# Bounds from the two-particle reduced Hamiltonian: one C–N σ bond and one C–S σ bond of the molecule C1C2SN12

The molecule C₂H₃NS (SMILES C1C2SN12, with its heavy atoms numbered from the left). Bond lengths in Å: C2–S 1.78; C2–N 1.43. We keep 4 electrons in 4 localized RHF/cc-pVDZ orbitals, and freeze the other 34. Filled in the mean field: 1 = σ(C2–N), 2 = σ(C2–S). Empty: 3 = σ*(C2–S), 4 = σ*(C2–N).

H = Σ h_pq E_pq + ½ Σ (pq|rs) (E_pq E_rs − δ_qr E_ps), where E_pq = a†_p↑ a_q↑ + a†_p↓ a_q↓. It is defined by these rounded integrals, in units of 10 millihartree, with h_pq = h_qp and (pq|rs) = (qp|rs) = (rs|pq). Any others are zero.
h11 = −232, h22 = −200, h33 = −136, h44 = −137, h12 = −20, h13 = −4, h14 = −7, h23 = −19, h24 = −7, h34 = −2
(11|11) = 71, (11|22) = 39, (11|33) = 40, (11|44) = 64, (22|22) = 57, (22|33) = 50, (22|44) = 40, (33|33) = 50, (33|44) = 42, (44|44) = 64
(12|12) = 2, (13|13) = 1, (14|14) = 16, (23|23) = 13, (24|24) = 2, (34|34) = 2
(11|12) = 2, (11|13) = 2, (11|14) = −4, (11|23) = 8, (11|24) = 2, (11|34) = 2, (22|12) = 2, (22|13) = 1, (22|14) = 6, (22|23) = 4, (22|24) = 2, (22|34) = 2, (33|12) = 2, (33|13) = 1, (33|14) = 7, (33|23) = 5, (33|24) = 2, (33|34) = 1, (44|12) = 2, (44|13) = 2, (44|14) = −1, (44|23) = 10, (44|24) = 2, (44|34) = 1
(12|13) = 1, (12|24) = 1, (12|34) = 1, (13|24) = 1, (13|34) = 1, (14|23) = 5, (24|34) = 2

Proved bounds are rounded outwards, and the gaps between them come from the printed numbers. Means, estimates and other approximate numbers below are rounded one at a time, so a list of them can miss its exact total in the last digit, and one that shows as zero may just be small. The bounds and gains that are used to compare choices come from unrounded coefficients, so a proof with rounded ones can differ from them. Choices that are combined are tuned again together, so their gains do not simply add.

The aim is to bound the lowest energy E of 4 electrons from below, with a proof that diagonalizes only a two-particle matrix.

## A trial state

H is small enough to diagonalize numerically, so we use the ground state and its energy to choose a short trial state, allowing up to nine configurations and 36 determinants in all. For an upper bound, mix these configurations, where |2200⟩ means a†_1↑ a†_1↓ a†_2↑ a†_2↓ acting on the vacuum, and so on:
φ1 = |2200⟩
φ2 = |0202⟩
φ3 = |2020⟩
φ4 = |↑↑↓↓⟩ − 2|↑↓↑↓⟩ + |↑↓↓↑⟩ + |↓↑↑↓⟩ − 2|↓↑↓↑⟩ + |↓↓↑↑⟩
The determinant |2200⟩ has the energy −2·232 − 2·200 + 71 + 57 + 4·39 − 2·2 = −584. By the Slater–Condon rules, the lower triangle of ⟨φi|H + 584|φj⟩ is
φ1: 0
φ2: 16, 187
φ3: 13, 0, 127
φ4: 30, 24, 24, 2010
Take ψ = 100 φ1 − 8 φ2 − 10 φ3 − φ4. Then ⟨ψ|H + 584|ψ⟩ = −30058 and ⟨ψ|ψ⟩ = 10176, so E ≤ −584 − 30058/10176 ≤ −586.95.

## Putting every pair in the lowest pair state

Each of N particles belongs to N − 1 pairs, so H is the sum over all pairs of M/(N − 1), where M = h(1) + h(2) + (N − 1) v(1, 2) is Coleman's reduced Hamiltonian for two particles, and v is the repulsion. If M's lowest eigenvalue is m, then M − m is a sum of projectors on pair states, each of which contributes the square of an operator that removes a pair. There are N(N − 1)/2 pairs, so E ≥ N m/2.

Write s12 for the singlet pair state of orbitals 1 and 2, t12 for their triplets, and so on. The diagonal of M is 2 h_pp + (N − 1)(pp|pp) for s_pp, and h_pp + h_qq + (N − 1)((pp|qq) ± (pq|pq)) for s_pq and t_pq. All eigenvalues below include the off-diagonal elements too, and were bounded in exact arithmetic.

With N = 4 electrons, the diagonal is
s11 −251, s12 −309, s13 −245, s14 −129, s22 −229, s23 −147, s24 −211, s33 −122, s34 −141, s44 −82
t12 −321, t13 −251, t14 −225, t23 −225, t24 −223, t34 −153
Its lowest singlet and triplet eigenvalues are at least −322.96 and −322.51, so E ≥ −2·322.96 = −645.92.

The same can be done with the 4 holes. The completely filled state has the energy −140. Holes repel each other as electrons do, and their one-particle matrix is minus the Fock matrix of that state, h′_pq = −h_pq − Σ_r (2 (pq|rr) − (pr|rq)):
h′11 = −106, h′22 = −98, h′33 = −162, h′44 = −199, h′12 = 8, h′13 = −5, h′14 = −12, h′23 = −23, h′24 = −5, h′34 = −8

With N = 4 holes, the diagonal is
s11 1, s12 −81, s13 −145, s14 −65, s22 −25, s23 −71, s24 −171, s33 −174, s34 −229, s44 −206
t12 −93, t13 −151, t14 −161, t23 −149, t24 −183, t34 −241
Its lowest singlet and triplet eigenvalues are at least −236.98 and −242.4, so E ≥ −140 − 2·242.4 = −624.8.

Holes do better, so go on with holes. The bound is still about 37.9 below the upper bound.

## Limits on how the pairs can be distributed

From now on let s12 and t12 also stand for the mean numbers of hole pairs in those states, and n1 for the mean number of holes in orbital 1. Counting pairs gives 3 n1 = 2 s11 + Σ_q (s1q + t1q), over q ≠ 1. The bound lets all 6 pairs sit in one state, which fermions can't do. None of these quantities can be negative:
- 3 − Σ s, summed over all singlet states, which is half the excess of the total spin squared over its least value.
- 1 − n_p + s_pp, 2 − n_p − n_q + 2 s_pq and 6 − 3 n_p − 3 n_q + 2 t_pq, from squaring the operators that add a pair of holes (the D condition).
- n_p − 2 s_pp, n_p + s_pq − t_pq and 3 n_p − 3 s_pq − t_pq, from squaring the operators that flip a spin in p, or move a particle from p to q without or with a spin matrix (the G condition).
Subtracting any positive multiples of them from H only lowers it, and changes only the diagonal of M and a constant. Subtracting x s_pq or x t_pq lowers that element by 3x, and subtracting x n_p lowers each element by x for each of its particles in p.

Optimizing all 45 quantities together shows that they could raise the bound to about −600.57 (computed, not proved), and we look for a short proof that comes close to that. We add a few quantities at a time, and stop when the rest would close little of the gap to the upper bound.

## Round 1

The bound so far would be reached by about these numbers of pairs, after sharing out any under 0.1 among the rest:
t34 = 6
They imply n ≈ (0.00, 0.00, 2.00, 2.00), against (0.01, 0.02, 1.98, 1.99) in ψ. By itself a quantity can help only if it is negative for these numbers, and it can be used most heavily if it is nearly zero in ψ. Each table has a selection of the quantities not yet subtracted. Of those that are clearly negative, it has up to seven that are most negative compared with their effect on M, and any with Σ s. Of those that are clearly positive, it has the one that is smallest in ψ. The last column is what each quantity would add alone, with the best multiples (computed, not proved).

| quantity | for these numbers | in ψ | gain |
| --- | --- | --- | --- |
| 3 − Σ s | 3.00 | 0.00 | 0.0 |
| 1 − n3 + s33 | −1.00 | 0.01 | 17.6 |
| 1 − n4 + s44 | −1.00 | 0.01 | 9.3 |
| 2 − n3 − n4 + 2 s34 | −2.00 | 0.00 | 2.0 |
| n3 + s34 − t34 | −4.00 | 0.01 | 3.9 |
| n4 + s34 − t34 | −4.00 | 0.02 | 3.8 |

Optimizing these together, and leaving out those that add little, leads us to subtract
6.2(3 − Σ s) + 31.3(1 − n3 + s33) + 3(n3 + s34 − t34)

This leaves the constant 49.9 to pay, and the diagonal of M becomes
s11 19.6, s12 −62.4, s13 −98.1, s14 −46.4, s22 −6.4, s23 −24.1, s24 −152.4, s33 −192.7, s34 −191.1, s44 −187.4
t12 −93, t13 −122.7, t14 −161, t23 −120.7, t24 −183, t34 −203.7
Its lowest singlet and triplet eigenvalues are at least −205.5 and −205.49, so E ≥ −140 − 2·205.5 − 49.9 = −600.9.

## Where the slack is

As we saw, all the quantities together give about −600.57. They only change the diagonal of M. The full D, Q and G conditions, whose squares also mix different orbitals, would give about −587.21 with the same limit on the spin (both computed, not proved).

The lower bound is at most 13.95 below the upper bound. Evaluating each nonnegative part in ψ shows where that slack lies.

| part | slack |
| --- | --- |
| 6.2(3 − Σ s) | 0.00 |
| 31.3(1 − n3 + s33) | 0.31 |
| 3(n3 + s34 − t34) | 0.04 |
| the pairs above the lowest eigenvalue of M | 13.60 |

## Result

So −600.90 ≤ E ≤ −586.95 is proved for this Hamiltonian. The window is 13.95 wide (about 139 millihartree). Diagonalizing in floating point gives E ≈ −587.11, which isn't part of the proof.

# The same method for 4 electrons in 4 orbitals of the molecule C1C2SN12 with its C2–S bond stretched to 2.00 Å

The molecule C₂H₃NS (SMILES C1C2SN12, with its heavy atoms numbered from the left), with its C2–S bond stretched from 1.78 to 2.00 Å. Bond lengths in Å: C2–N 1.42. We keep 4 electrons in 4 localized RHF/cc-pVDZ orbitals, and freeze the other 34. Filled in the mean field: 1 = σ(C2–N), 2 = sp(C2) + p(S). Empty: 3 = σ*(C2–S), 4 = σ*(C2–N).

H = Σ h_pq E_pq + ½ Σ (pq|rs) (E_pq E_rs − δ_qr E_ps), where E_pq = a†_p↑ a_q↑ + a†_p↓ a_q↓. It is defined by these rounded integrals, in units of 10 millihartree, with h_pq = h_qp and (pq|rs) = (qp|rs) = (rs|pq). Any others are zero.
h11 = −228, h22 = −164, h33 = −137, h44 = −129, h12 = −13, h13 = −4, h14 = −3, h23 = −18, h24 = −4, h34 = −2
(11|11) = 72, (11|22) = 35, (11|33) = 41, (11|44) = 65, (22|22) = 46, (22|33) = 43, (22|44) = 35, (33|33) = 47, (33|44) = 43, (44|44) = 65
(12|12) = 1, (13|13) = 1, (14|14) = 16, (23|23) = 12, (24|24) = 1, (34|34) = 2
(11|12) = 1, (11|13) = 2, (11|14) = −4, (11|23) = 9, (11|24) = 1, (11|34) = 2, (22|12) = 2, (22|13) = 1, (22|14) = 4, (22|23) = 1, (22|24) = 2, (22|34) = 2, (33|12) = 1, (33|13) = 1, (33|14) = 7, (33|23) = 7, (33|24) = 1, (33|34) = 2, (44|12) = 1, (44|13) = 1, (44|14) = −2, (44|23) = 11, (44|24) = 1, (44|34) = 2
(12|13) = 1, (12|24) = 1, (12|34) = 1, (13|24) = 1, (13|34) = 1, (14|23) = 5, (24|34) = 1

The aim is to bound the lowest energy E of 4 electrons from below, with a proof that diagonalizes only a two-particle matrix.

## A trial state

H is small enough to diagonalize numerically, so we use the ground state and its energy to choose a short trial state, allowing up to nine configurations and 36 determinants in all. For an upper bound, mix these configurations, where |2200⟩ means a†_1↑ a†_1↓ a†_2↑ a†_2↓ acting on the vacuum, and so on:
φ1 = |2200⟩
φ2 = |2020⟩
φ3 = |0202⟩
φ4 = |↑↑↓↓⟩ − 2|↑↓↑↓⟩ + |↑↓↓↑⟩ + |↓↑↑↓⟩ − 2|↓↑↓↑⟩ + |↓↓↑↑⟩
The determinant |2200⟩ has the energy −2·228 − 2·164 + 72 + 46 + 4·35 − 2·1 = −528. By the Slater–Condon rules, the lower triangle of ⟨φi|H + 528|φj⟩ is
φ1: 0
φ2: 12, 79
φ3: 16, 0, 191
φ4: 30, 24, 24, 1746
Take ψ = 100 φ1 − 14 φ2 − 8 φ3 − φ4. Then ⟨ψ|H + 528|ψ⟩ = −34690 and ⟨ψ|ψ⟩ = 10272, so E ≤ −528 − 34690/10272 ≤ −531.37.

## Putting every pair in the lowest pair state

All eigenvalues below include the off-diagonal elements too, and were bounded in exact arithmetic.

With N = 4 electrons, the diagonal is
s11 −240, s12 −284, s13 −239, s14 −114, s22 −190, s23 −136, s24 −185, s33 −133, s34 −131, s44 −63
t12 −290, t13 −245, t14 −210, t23 −208, t24 −191, t34 −143
Its lowest singlet and triplet eigenvalues are at least −294.24 and −291.74, so E ≥ −2·294.24 = −588.48.

The same can be done with the 4 holes. The completely filled state has the energy −104. Holes repel each other as electrons do, and their one-particle matrix is minus the Fock matrix of that state, h′_pq = −h_pq − Σ_r (2 (pq|rr) − (pr|rq)):
h′11 = −108, h′22 = −94, h′33 = −149, h′44 = −203, h′12 = 6, h′13 = −3, h′14 = −11, h′23 = −28, h′24 = −3, h′34 = −10

With N = 4 holes, the diagonal is
s11 0, s12 −94, s13 −131, s14 −68, s22 −50, s23 −78, s24 −189, s33 −157, s34 −217, s44 −211
t12 −100, t13 −137, t14 −164, t23 −150, t24 −195, t34 −229
Its lowest singlet and triplet eigenvalues are at least −227.96 and −230.75, so E ≥ −104 − 2·230.75 = −565.5.

Holes do better, so go on with holes. The bound is still about 34.1 below the upper bound.

## Limits on how the pairs can be distributed

From now on let s12 and t12 also stand for the mean numbers of hole pairs in those states, and n1 for the mean number of holes in orbital 1. Counting pairs gives 3 n1 = 2 s11 + Σ_q (s1q + t1q), over q ≠ 1. None of these quantities can be negative:
- 3 − Σ s, summed over all singlet states, which is half the excess of the total spin squared over its least value.
- 1 − n_p + s_pp, 2 − n_p − n_q + 2 s_pq and 6 − 3 n_p − 3 n_q + 2 t_pq, from squaring the operators that add a pair of holes (the D condition).
- n_p − 2 s_pp, n_p + s_pq − t_pq and 3 n_p − 3 s_pq − t_pq, from squaring the operators that flip a spin in p, or move a particle from p to q without or with a spin matrix (the G condition).
Subtracting x s_pq or x t_pq lowers that element by 3x, and subtracting x n_p lowers each element by x for each of its particles in p.

Optimizing all 45 quantities together shows that they could raise the bound to about −544.04 (computed, not proved), and we look for a short proof that comes close to that.

## Round 1

The bound so far would be reached by about these numbers of pairs, after sharing out any under 0.1 among the rest:
t34 = 6
They imply n ≈ (0.00, 0.00, 2.00, 2.00), against (0.01, 0.04, 1.96, 1.99) in ψ. The last column is what each quantity would add alone, with the best multiples (computed, not proved).

| quantity | for these numbers | in ψ | gain |
| --- | --- | --- | --- |
| 3 − Σ s | 3.00 | 0.00 | 0.0 |
| 1 − n3 + s33 | −1.00 | 0.02 | 4.0 |
| 1 − n4 + s44 | −1.00 | 0.01 | 2.1 |
| 2 − n3 − n4 + 2 s34 | −2.00 | 0.00 | 1.7 |
| n3 + s34 − t34 | −4.00 | 0.01 | 2.8 |
| n4 + s34 − t34 | −4.00 | 0.04 | 2.3 |

Optimizing these together, and leaving out those that add little, leads us to subtract
8.9(3 − Σ s) + 21.1(1 − n3 + s33) + 5(n3 + s34 − t34)

This leaves the constant 47.8 to pay, and the diagonal of M becomes
s11 26.7, s12 −67.3, s13 −88.2, s14 −41.3, s22 −23.3, s23 −35.2, s24 −162.3, s33 −161.4, s34 −189.2, s44 −184.3
t12 −100, t13 −120.9, t14 −164, t23 −133.9, t24 −195, t34 −197.9
Its lowest singlet and triplet eigenvalues are at least −200.84 and −200.83, so E ≥ −104 − 2·200.84 − 47.8 = −553.48.

## Round 2

The bound so far would be reached by about these numbers of pairs, after sharing out any under 0.1 among the rest:
s34 = 1.04, s44 = 1.93, t24 = 0.94, t34 = 2.09
They imply n ≈ (0.00, 0.31, 1.04, 2.64).

| quantity | for these numbers | in ψ | gain |
| --- | --- | --- | --- |
| n4 − 2 s44 | −1.22 | 0.00 | 5.0 |
| 2 − n1 − n4 + 2 s14 | −0.64 | 0.00 | 7.4 |
| 6 − 3 n1 − 3 n4 + 2 t14 | −1.93 | 0.00 | 9.0 |
| 6 − 3 n2 − 3 n3 + 2 t23 | 1.93 | 0.00 | 0.0 |
| 2 − n2 − n4 + 2 s24 | −0.96 | 0.01 | 2.6 |
| 6 − 3 n2 − 3 n4 + 2 t24 | −0.99 | 0.04 | 4.2 |
| n2 + s24 − t24 | −0.63 | 0.00 | 2.3 |
| 3 n3 − 3 s34 − t34 | −2.08 | 0.04 | 9.2 |

Optimizing these together with the ones subtracted earlier, and leaving out those that add little, leads us to subtract, in all,
3(6 − 3 n1 − 3 n4 + 2 t14) + 5.5(n3 + s34 − t34) + 4.9(3 n3 − 3 s34 − t34)

This leaves the constant 18 to pay, and the diagonal of M becomes
s11 18, s12 −85, s13 −142.2, s14 −50, s22 −50, s23 −98.2, s24 −180, s33 −197.4, s34 −200.6, s44 −193
t12 −91, t13 −148.2, t14 −164, t23 −170.2, t24 −186, t34 −209
Its lowest singlet and triplet eigenvalues are at least −211.05 and −211.15, so E ≥ −104 − 2·211.15 − 18 = −544.3.

## Where the slack is

As we saw, all the quantities together give about −544.04. They only change the diagonal of M. The full D, Q and G conditions, whose squares also mix different orbitals, would give about −531.69 with the same limit on the spin (both computed, not proved).

The lower bound is at most 12.93 below the upper bound.

| part | slack |
| --- | --- |
| 3(6 − 3 n1 − 3 n4 + 2 t14) | 0.00 |
| 5.5(n3 + s34 − t34) | 0.08 |
| 4.9(3 n3 − 3 s34 − t34) | 0.19 |
| the pairs above the lowest eigenvalue of M | 12.66 |

## Result

So −544.30 ≤ E ≤ −531.37 is proved for this Hamiltonian. The window is 12.93 wide (about 129 millihartree). Diagonalizing in floating point gives E ≈ −531.60, which isn't part of the proof.

# The same method for 4 electrons in 4 orbitals of the molecule C1C2SN12 with its C2–S bond stretched to 2.40 Å

The molecule C₂H₃NS (SMILES C1C2SN12, with its heavy atoms numbered from the left), with its C2–S bond stretched from 1.78 to 2.40 Å. Bond lengths in Å: S–N 1.78; C2–N 1.37. We keep 4 electrons in 4 localized RHF/cc-pVDZ orbitals, and freeze the other 34. Filled in the mean field: 1 = σ(C2–N), 2 = p(S). Empty: 3 = p(C2) − p(S) − p(N), 4 = σ*(C2–N).

H = Σ h_pq E_pq + ½ Σ (pq|rs) (E_pq E_rs − δ_qr E_ps), where E_pq = a†_p↑ a_q↑ + a†_p↓ a_q↓. It is defined by these rounded integrals, in units of 10 millihartree, with h_pq = h_qp and (pq|rs) = (qp|rs) = (rs|pq). Any others are zero.
h11 = −221, h22 = −129, h33 = −133, h44 = −113, h12 = −4, h13 = −4, h14 = 5, h23 = −8, h34 = −1
(11|11) = 75, (11|22) = 27, (11|33) = 48, (11|44) = 68, (22|22) = 42, (22|33) = 28, (22|44) = 27, (33|33) = 49, (33|44) = 49, (44|44) = 67
(13|13) = 3, (14|14) = 16, (23|23) = 5, (34|34) = 3
(11|12) = −1, (11|13) = 2, (11|14) = −3, (11|23) = 7, (11|24) = −1, (11|34) = −2, (22|12) = 1, (22|13) = 1, (22|14) = −1, (22|23) = −6, (22|34) = 1, (33|12) = −1, (33|13) = −1, (33|14) = 6, (33|23) = 7, (33|34) = 1, (44|13) = 2, (44|14) = −3, (44|23) = 7, (44|34) = −1
(12|13) = 1, (12|14) = −1, (12|34) = 1, (13|14) = −3, (13|23) = −1, (13|34) = 1, (14|23) = 2, (14|34) = 2, (24|34) = 1

The aim is to bound the lowest energy E of 4 electrons from below, with a proof that diagonalizes only a two-particle matrix.

## A trial state

H is small enough to diagonalize numerically, so we use the ground state and its energy to choose a short trial state, allowing up to nine configurations and 36 determinants in all. For an upper bound, mix these configurations, where |2↑↓0⟩ means a†_1↑ a†_1↓ a†_2↑ a†_3↓ acting on the vacuum, and so on:
φ1 = |2200⟩
φ2 = |0202⟩
φ3 = |2020⟩
φ4 = |2↑↓0⟩ − |2↓↑0⟩
φ5 = |↑↑↓↓⟩ − |↑↓↑↓⟩ − |↓↑↓↑⟩ + |↓↓↑↑⟩
φ6 = |02↑↓⟩ − |02↓↑⟩
φ7 = |↑↓20⟩ − |↓↑20⟩
The determinant |2200⟩ has the energy −2·221 − 2·129 + 75 + 42 + 4·27 = −475. By the Slater–Condon rules, the lower triangle of ⟨φi|H + 475|φj⟩ is
φ1: 0
φ2: 16, 208
φ3: 5, 0, 77
φ4: −2, 0, 24, 52
φ5: 8, 6, 6, 26, 576
φ6: −6, 0, 0, 2, 4, 340
φ7: 2, 0, −12, 4, 8, 0, 158
Take ψ = 50 φ1 − 4 φ2 − 5 φ3 + 4 φ4 − φ5 + φ6 − φ7. Then ⟨ψ|H + 475|ψ⟩ = −5329 and ⟨ψ|ψ⟩ = 2581, so E ≤ −475 − 5329/2581 ≤ −477.06.

## Putting every pair in the lowest pair state

All eigenvalues below include the off-diagonal elements too, and were bounded in exact arithmetic.

With N = 4 electrons, the diagonal is
s11 −217, s12 −269, s13 −201, s14 −82, s22 −132, s23 −163, s24 −161, s33 −119, s34 −90, s44 −25
t12 −269, t13 −219, t14 −178, t23 −193, t24 −161, t34 −108
Its lowest singlet and triplet eigenvalues are at least −274.75 and −271.02, so E ≥ −2·274.75 = −549.5.

The same can be done with the 4 holes. The completely filled state has the energy −25. Holes repel each other as electrons do, and their one-particle matrix is minus the Fock matrix of that state, h′_pq = −h_pq − Σ_r (2 (pq|rr) − (pr|rq)):
h′11 = −121, h′22 = −72, h′33 = −155, h′44 = −223, h′12 = 5, h′13 = −1, h′14 = −8, h′23 = −19, h′24 = 1

With N = 4 holes, the diagonal is
s11 −17, s12 −112, s13 −123, s14 −92, s22 −18, s23 −128, s24 −214, s33 −163, s34 −222, s44 −245
t12 −112, t13 −141, t14 −188, t23 −158, t24 −214, t34 −240
Its lowest singlet and triplet eigenvalues are at least −258.05 and −240.81, so E ≥ −25 − 2·258.05 = −541.1.

Holes do better, so go on with holes. The bound is still about 64.0 below the upper bound.

## Limits on how the pairs can be distributed

From now on let s12 and t12 also stand for the mean numbers of hole pairs in those states, and n1 for the mean number of holes in orbital 1. Counting pairs gives 3 n1 = 2 s11 + Σ_q (s1q + t1q), over q ≠ 1. None of these quantities can be negative:
- 3 − Σ s, summed over all singlet states, which is half the excess of the total spin squared over its least value.
- 1 − n_p + s_pp, 2 − n_p − n_q + 2 s_pq and 6 − 3 n_p − 3 n_q + 2 t_pq, from squaring the operators that add a pair of holes (the D condition).
- n_p − 2 s_pp, n_p + s_pq − t_pq and 3 n_p − 3 s_pq − t_pq, from squaring the operators that flip a spin in p, or move a particle from p to q without or with a spin matrix (the G condition).
Subtracting x s_pq or x t_pq lowers that element by 3x, and subtracting x n_p lowers each element by x for each of its particles in p.

Optimizing all 45 quantities together shows that they could raise the bound to about −492.00 (computed, not proved), and we look for a short proof that comes close to that.

## Round 1

The bound so far would be reached by about these numbers of pairs, after sharing out any under 0.1 among the rest:
s11 = 0.19, s44 = 5.81
They imply n ≈ (0.13, 0.00, 0.00, 3.87), against (0.02, 0.03, 1.96, 1.99) in ψ. That puts more than two holes in orbital 4. The last column is what each quantity would add alone, with the best multiples (computed, not proved).

| quantity | for these numbers | in ψ | gain |
| --- | --- | --- | --- |
| 3 − Σ s | −3.00 | 0.00 | 17.2 |
| n4 − 2 s44 | −7.75 | 0.00 | 27.2 |
| n1 + s13 − t13 | 0.13 | 0.00 | 0.0 |
| 2 − n1 − n4 + 2 s14 | −2.00 | 0.00 | 28.0 |
| 6 − 3 n1 − 3 n4 + 2 t14 | −6.00 | 0.00 | 34.5 |
| 2 − n2 − n4 + 2 s24 | −1.87 | 0.01 | 9.5 |
| 6 − 3 n2 − 3 n4 + 2 t24 | −5.62 | 0.04 | 34.1 |
| 6 − 3 n3 − 3 n4 + 2 t34 | −5.62 | 0.00 | 16.5 |

Optimizing these together, and leaving out those that add little, leads us to subtract
6(6 − 3 n1 − 3 n4 + 2 t14)

This leaves the constant 36 to pay, and the diagonal of M becomes
s11 19, s12 −94, s13 −105, s14 −56, s22 −18, s23 −128, s24 −196, s33 −163, s34 −204, s44 −209
t12 −94, t13 −123, t14 −188, t23 −158, t24 −196, t34 −222
Its lowest singlet and triplet eigenvalues are at least −222.81 and −222.82, so E ≥ −25 − 2·222.82 − 36 = −506.64.

## Round 2

The bound so far would be reached by about these numbers of pairs, after sharing out any under 0.1 among the rest:
t34 = 6
They imply n ≈ (0.00, 0.00, 2.00, 2.00).

| quantity | for these numbers | in ψ | gain |
| --- | --- | --- | --- |
| 3 − Σ s | 3.00 | 0.00 | 0.0 |
| 1 − n3 + s33 | −1.00 | 0.01 | 12.6 |
| 1 − n4 + s44 | −1.00 | 0.01 | 12.9 |
| 2 − n3 − n4 + 2 s34 | −2.00 | 0.00 | 4.5 |
| n3 + s34 − t34 | −4.00 | 0.01 | 8.7 |
| n4 + s34 − t34 | −4.00 | 0.04 | 8.6 |

Optimizing these together with the ones subtracted earlier, and leaving out those that add little, leads us to subtract, in all,
9.4(1 − n4 + s44) + 15.3(6 − 3 n1 − 3 n4 + 2 t14) + 1.3(n3 + s34 − t34)

This leaves the constant 101.2 to pay, and the diagonal of M becomes
s11 74.8, s12 −66.1, s13 −78.4, s14 9.2, s22 −18, s23 −129.3, s24 −158.7, s33 −165.6, s34 −171.9, s44 −162.6
t12 −66.1, t13 −96.4, t14 −178.6, t23 −159.3, t24 −158.7, t34 −182.1
Its lowest singlet and triplet eigenvalues are at least −183.1 and −183.1, so E ≥ −25 − 2·183.1 − 101.2 = −492.4.

## Where the slack is

As we saw, all the quantities together give about −492.00. They only change the diagonal of M. The full D, Q and G conditions, whose squares also mix different orbitals, would give about −477.29 with the same limit on the spin (both computed, not proved).

The lower bound is at most 15.34 below the upper bound.

| part | slack |
| --- | --- |
| 9.4(1 − n4 + s44) | 0.06 |
| 15.3(6 − 3 n1 − 3 n4 + 2 t14) | 0.00 |
| 1.3(n3 + s34 − t34) | 0.02 |
| the pairs above the lowest eigenvalue of M | 15.26 |

## Result

So −492.40 ≤ E ≤ −477.06 is proved for this Hamiltonian. The window is 15.34 wide (about 153 millihartree). Diagonalizing in floating point gives E ≈ −477.24, which isn't part of the proof.